Gap between bands 1 and 2 in the continuum model of graphene twisted by 1.1°, with a sublattice mass

Write wave vectors in the basis of two unit moiré reciprocal vectors, the second 60° anticlockwise of the first, so that G has integer entries and K = (1/3, 1/3). In one valley and in meV, layer 1 has 330 σ·p + 10 σz with p = k + G + K, and layer 2 has 330 σ·p − 30 σz with p = k + G − K. Tunnelling from 2 to 1 is T = Σ (80 + 100 σ·n) exp(iq·r), over q = (−1/3, −1/3), (2/3, −1/3), (−1/3, 2/3), where n is q's direction turned anticlockwise by 90°. Number the bands in order as …, −1, 1, …, continuing from the bare cones. Bound Δ = min E₂(k) − max E₁(k).

Bounds, including those on ‖W‖ and |k| below, are rounded outwards (lower ones down, upper ones up). Percentages and bounds on Δ come from the printed numbers.

T is 80 times one sum of three phases on its diagonal, and 100 times two others off it, and the three sums' squared sizes add up to 9. So W, which is all of H but the kinetic term, has ‖W‖ ≤ 3√(80² + 100²) + 30 ≤ 415.

H has no lowest level, so a truncated matrix A gives no bound by itself. In the window |E| < 130, and for |k| ≤ 0.578, an omitted wave keeps a margin d = 330(|G ± K| − 0.578) − 415 − 130. If every d is positive, the omitted block of H − E has an inverse between ±1/d, even while W is being switched on. So by the Schur complement, with N states kept, bands 1 and 2 lie between levels N/2 + 1 and N/2 + 2 of A − R and the same levels of A + R, where R = Σ W|p⟩⟨p|W/d over the omitted states. A bound counts only if it falls inside the window. Where a coarse search puts the edges:

states | least d | E₁ at Γ, in A | certified | E₂ at (1/12, −1/12), in A | certified
24 | 330(√(7/3) − 0.578) − 545 ≈ −232 | 16.28 | no bound | 42.67 | no bound
48 | 330(√(13/3) − 0.578) − 545 ≈ −49 | 15.18 | no bound | 41.23 | no bound
108 | 330(√(25/3) − 0.578) − 545 ≈ 217 | 15.191 | [15.168, 15.214] | 41.102 | [41.081, 41.122]
168 | 330(√(37/3) − 0.578) − 545 ≈ 423 | 15.191 | [15.191, 15.192] | 41.102 | [41.101, 41.102]

In A, E₁ is too low with 48 states and too high with 24 states, and E₂ is too high with 24 or 48 states. Threefold rotations leave 1/3 of the zone, a polygon with corners Γ = (0, 0), M′ = (1/2, −1/2), M = (0, 1/2), K′ = (2/3, −1/3) and K = (1/3, 1/3).

k | bare cones | E₁ | E₂
Γ | 191, 191 | [15.1, 15.2] | [42.0, 42.1]
M′ | 95, 95 | [5.5, 5.6] | [107.5, 107.6]
K | 0, 191 | [6.1, 6.2] | [105.2, 105.3]
K′ | 0, 191 | [0.9, 1.0] | [106.2, 106.3]

A is affine in k. On a triangle, the top Ritz value of A + R in the centre's states up to band 1 is convex, and so greatest at a corner. Six triangles give E₁ ≤ 34.1:

corners | top Ritz value there
Γ, M, (1/6, 1/6) | 29.6, 17.9, 10.9
Γ, (1/3, −1/6), K | 33.2, 13.5, 28.8
Γ, M′, (1/3, −1/6) | 29.9, 18.8, 8.4
(1/6, 1/6), M, K | 11.9, 14.0, 12.0
(1/3, −1/6), M′, K′ | 9.7, 14.0, 6.2
(1/3, −1/6), K′, K | 10.8, 16.5, 34.1

For E₂, add to A − R a large multiple of the projector on the centre's states up to band 1. By its rank, the least eigenvalue is still at most the level that bounds E₂. That is concave, and so least at a corner. Six triangles give E₂ ≥ 10.2:

corners | least eigenvalue there
Γ, M, (1/6, 1/6) | 10.2, 96.1, 69.8
Γ, (1/3, −1/6), K | 14.9, 58.6, 82.7
Γ, M′, (1/3, −1/6) | 10.4, 95.8, 70.7
(1/6, 1/6), M, K | 70.7, 98.3, 99.3
(1/3, −1/6), M′, K′ | 71.3, 98.4, 100.5
(1/3, −1/6), K′, K | 69.7, 88.4, 73.4

Conversely, E₁ ≥ 15.191 at Γ and E₂ ≤ 40.649 at about (0.003, 0.057), found by the bisection below, so Δ ≤ 25.458. The slack is the distance to that, as a share of its size. Now bisect the worst cell repeatedly, each half keeping its parent's bound if that is better.

triangles | max E₁ ≤ | min E₂ ≥ | Δ ≥ | slack | time
6 + 6 | 34.1 | 10.2 | −23.9 | 194% | 0.4 s
24 + 24 | 17.4 | 40.0 | 22.6 | 11% | 2.4 s
100 + 100 | 15.192 | 40.634 | 25.442 | 0.063% | 11 s

So 25.442 ≤ Δ ≤ 25.458 meV. Discarding the cells whose bounds rule them out puts the maximum within 0.0023 of Γ and the minimum within 0.018 of (0.003, 0.057), up to symmetry, so the gap is indirect.